Delsarte–Yudin and Cohn–Woo three-point bounds for 26 axes on ℝP¹¹ with the frame potential (1 − r²)³

N = 26 undirected axes in ℝ¹² act as classical particles. Two at an angle θ have the distance r = sin θ. The energy E sums (1 − r²)³ over all 325 pairs, and E₀ is its minimum.

Bounds are rounded outwards (lower ones down, upper ones up) after allowing for numerical error, which can move even a round value. The percentages that pairs and triples leave or close come from the printed bounds.

With t = cos²θ, a pair has f(t) = t³. The zonal polynomials of ℝP¹¹ are P₁ = (12t − 1)/11, P₂ = (224t² − 84t + 3)/143, P₃ = (384t³ − 288t² + 48t − 1)/143, P₄ = (12672t⁴ − 14784t³ + 5040t² − 504t + 7)/2431, … By the addition theorem, each structure factor S_k = 1 + (1/13) Σ_pairs P_k(t) is a sum of squares. For h = Σ c_k P_k,
E = 338 c₀ − 13 h(1) + Σ_pairs (f − h) + 13 Σ_(k≥1) c_k S_k,
so E₀ ≥ 338 c₀ − 13 h(1) if h ≤ f and c₁, c₂, … ≥ 0.

Where should h touch f? The uniform moments are ⟨t^j⟩ = 1/12, 1/56, … If S₁ to S_m vanished, a particle's 25 partners would have Σ t^j = 26⟨t^j⟩ − 1 = 7/6, −15/28, … up to j = m. Rule m, the Gauss or Radau quadrature for these sums, puts w partners at each root t of a polynomial. As f's derivatives are nonnegative, its Hermite interpolant there is an h ≤ f. Each has c_k ≥ 0, and proves E₀ ≥ 13 Σ w f. The last column is the rule's own 1 + Σ w P_(m+1)(t), which no real configuration can make negative. All entries are calculated from the unrounded t and w.
m | polynomial | t (w) | f(t) | lower bound | S_(m+1)
1 | 150t − 7 | 0.047 (25) | 0.0001016 | 0.03302 | 0.92
At m = 2, the rule has a root outside (0, 1). Rule 1 has S₃ = 1.1, S₄ = 0.93, S₅ = 1.0, S₆ = 0.98, S₇ = 1.0, and nothing negative up to k = 12, so by duality those degrees add nothing.

The tangent at t = 0.05 is, to 7 decimals,
h = 0.000125 + 0.0075(t − 0.05)
= −0.00025 + 0.0075t
= 0.000375 + 0.006875 P₁.
Here f − h = (t − 0.05)² f⁽²⁾(ξ)/2 ≥ 0, h(1) = 0.00725 and E₀ ≥ 0.0324.

Rule 1 needs equiangular axes with Σ_z (x·z)(z·y) = (13/6) x·y. Among the 24 triangles on a pair, positive minus negative products of cosines would number (1/6)/√t = 0.7715, so 12.3858 would be positive, which isn't an integer. About one particle, each of its partners would see others at azimuthal cosines 0.178 (×12.386), −0.276 (×11.614), so (from the unrounded values) their structure factors on S¹⁰ would start 0, 0, 1.07, 0.9, 1.06, 1.13.

For three distinct particles x, y, z let u = x·y, v = x·z, p = y·z − uv and q = (1 − u²)(1 − v²). The zonal polynomials of the azimuths about x become Q₀ = 1, Q₁ = p, Q₂ = (11p² − q)/10, Q₃ = (13p³ − 3pq)/10, Q₄ = (65p⁴ − 26p²q + q²)/40, Q₅ = (17p⁵ − 10p³q + pq²)/8, … Averaged over triples, for i, j of the parity of k, M_k[i, j] = 24⟨u^i v^j Q_k⟩ + ⟨u^(i+j) (1 − u²)^k⟩ is positive semidefinite, by the same addition theorem, and the Gram determinant requires q ≥ p². A semidefinite program adds this up to total degree D, and interval arithmetic verifies its bound.
D | moments | nearest shells t (w) with w > 0.06, uncertified | lower bound | seconds
8 | 14 | 0.05 (25) | no gain | 0.5
12 | 33 | 0.05 (25) | no gain | 1.2
16 | 63 | 0.05 (25) | no gain | 3.5
20 | 107 | 0.05 (25) | no gain | 9.0

The best of 1000 numerical descents has, numerically, 26 inequivalent sites, with t from 0.0003 to 0.068. Its verified energy gives 0.03302 ≤ E₀ ≤ 0.03942. Pairs alone leave 16% of the upper bound. Triples close 0% of that at D = 8, 0% at D = 12, 0% at D = 16 and 0% at D = 20, leaving 16%.